Ground-state energy of soft matter in 3 dimensions with the flat-topped repulsion exp(−(r/1.3)⁴)

Identical classical particles lie in 3 dimensions at mean density 1, with the pair energy v(r) = exp(−(r/1.3)⁴). They may coincide. Bound e₀, the infimum of the energy per particle e over all periodic configurations, with any cell and any number of particles in it.

Bounds are rounded outwards (lower ones down, upper ones up). Unless stated otherwise, gaps come from the printed bounds.

Poisson summation gives, for any smooth and rapidly falling radial h,
e = [ĥ(0) − h(0)]/2 + ½ Σ n (v − h)(r) + ½ Σ m ĥ(k),
where n is the mean number of partners at distance r, m ≥ 0 is the Bragg intensity at |k| > 0 (1 for each reciprocal vector of a lattice), and transforms use exp(−2πik·x). The first term is Cohn and Kumar's bound if h ≤ v and ĥ ≥ 0. Numerically v̂(0) = 8.458, and v̂ dips to −0.28 at k = 0.68, so h = v isn't allowed. The bcc crystal has its first Bragg shell at 1.122, and putting that at the dip would take (1.122/0.68)³ = 4.5 particles per site.

The best trial crystal from a wider scan, and four of its rivals, with each pair on a site costing v(0) = 1. Both v and e use the unrounded r, and e covers all shells, with the tail bounded.
crystal | per site | first three r (n) on other sites | v(r) | e, at most
fcc | 4 | 1.782 (48), 2.52 (24), 3.086 (96) | 0.0293, 7.40×10⁻⁷, <10⁻¹² | 2.2040
ideal hcp | 4 | 1.782 (48), 2.52 (24), 2.91 (8) | 0.0293, 7.40×10⁻⁷, 1.3×10⁻¹¹ | 2.204
bcc | 4 | 1.732 (32), 2 (24), 2.828 (48) | 0.0428, 0.00369, 1.9×10⁻¹⁰ | 2.230
fcc | 5 | 1.919 (60), 2.714 (30), 3.324 (120) | 0.00863, 5.6×10⁻⁹, <10⁻¹² | 2.260
ideal hcp | 5 | 1.919 (60), 2.714 (30), 3.134 (10) | 0.00863, 5.6×10⁻⁹, <10⁻¹² | 2.260
Thick alternating slabs of two crystals do better: fcc with 5 per site (volume 0.91 per particle, e ≤ 2.454180) and fcc with 4 per site (volume 1.03 per particle, e ≤ 2.110872). The lever rule gives them 1/4 and 3/4 of the particles, so e₀ ≤ 2.1967.

A certificate of degree 3. With x = 0.4πr² and y = πk²/0.4, the transform takes x, x², x³ times e⁻ˣ to 1.5 − y, 3.75 − 5y + y², 13.125 − 26.25y + 10.5y² − y³ times 0.4^(−3/2) e⁻ʸ. So
h = (0.998 + 0.158x + 0.169x² − 0.0453x³) e⁻ˣ has
ĥ = 0.4^(−3/2) (1.2741875 + 0.186125y − 0.30665y² + 0.0453y³) e⁻ʸ.
Interval arithmetic proves h ≤ v and ĥ ≥ 0. It's nearly tight at r = 0 (v = 1.000, h = 0.9980), r = 1.87 (v = 0.01382, h = 0.01373) and k = 0.72 (ĥ = 0.00041). With ĥ(0) = 5.0367 it gives e₀ ≥ 2.01.

Higher degrees, verified in the same way, with the best of five widths. Gaps are relative to the correlation energy, 2.032, by which the upper bound undercuts the 4.229 of uncorrelated particles. The shells (uncertified) are the first with a weight over 0.001 in the relaxed optimum, the cheapest n, m ≥ 0 that obey Poisson's formula to that degree. No configuration need have them.
degree | x/πr² | r (n) | k (m) | lower bound | gap | seconds (for that width)
3 | 0.4 | 0 (3.2), 1.869 (61.6) | 0.718 (14.7) | 2.029 | 8.3% | 0.02
7 | 0.4 | 0 (3.24), 1.851 (57.4), 3.108 (144) | 0.707 (13.5), 1.186 (33.8) | 2.090 | 5.3% | 0.03
15 | 0.4 | 0 (3.24), 1.849 (56.9), 3.033 (107) | 0.705 (13.4), 1.157 (25.3) | 2.0971 | 4.9% | 0.1
27 | 0.4 | 0 (3.24), 1.849 (56.8), 3.028 (106) | 0.705 (13.4), 1.156 (24.9) | 2.0973 | 4.9% | 0.1
41 | 0.8 | 0 (3.24), 1.849 (56.8), 3.028 (105) | 0.706 (13.4), 1.156 (24.9) | 2.0973 | 4.9% | 0.2
So 2.0973 ≤ e₀ ≤ 2.1967.

The gap, from unrounded values, shell by shell in the best trial state (within a slab, m is multiplied by its density):
crystal, per site | shell | n or m | share of gap
fcc, 5 | r = 0 | 4 | under 0.1%
fcc, 5 | r = 1.86 | 60 | 0.2%
fcc, 5 | k = 0.658 | 8.79 | 11.4%
fcc, 5 | k = 0.76 | 6.59 | 5.1%
fcc, 4 | r = 0 | 3 | under 0.1%
fcc, 4 | r = 1.799 | 48 | 11.8%
fcc, 4 | k = 0.681 | 7.77 | 7.2%
fcc, 4 | k = 0.786 | 5.83 | 22.4%
The density difference between the slabs, which is intensity near k = 0, supplies 7.5%. Farther shells supply 34.4%.

The last h also proves e₀ ≥ 2.5973ρ − 0.5 at every density ρ. If no two particles are closer than r₀, h ≤ v is only needed beyond it, and degree 41 gives e ≥ 2.1132 for r₀ = 0.1, e ≥ 2.1771 for r₀ = 0.2 and e ≥ 2.2949 for r₀ = 0.3. So no configuration that keeps all particles 0.3 apart can reach e₀.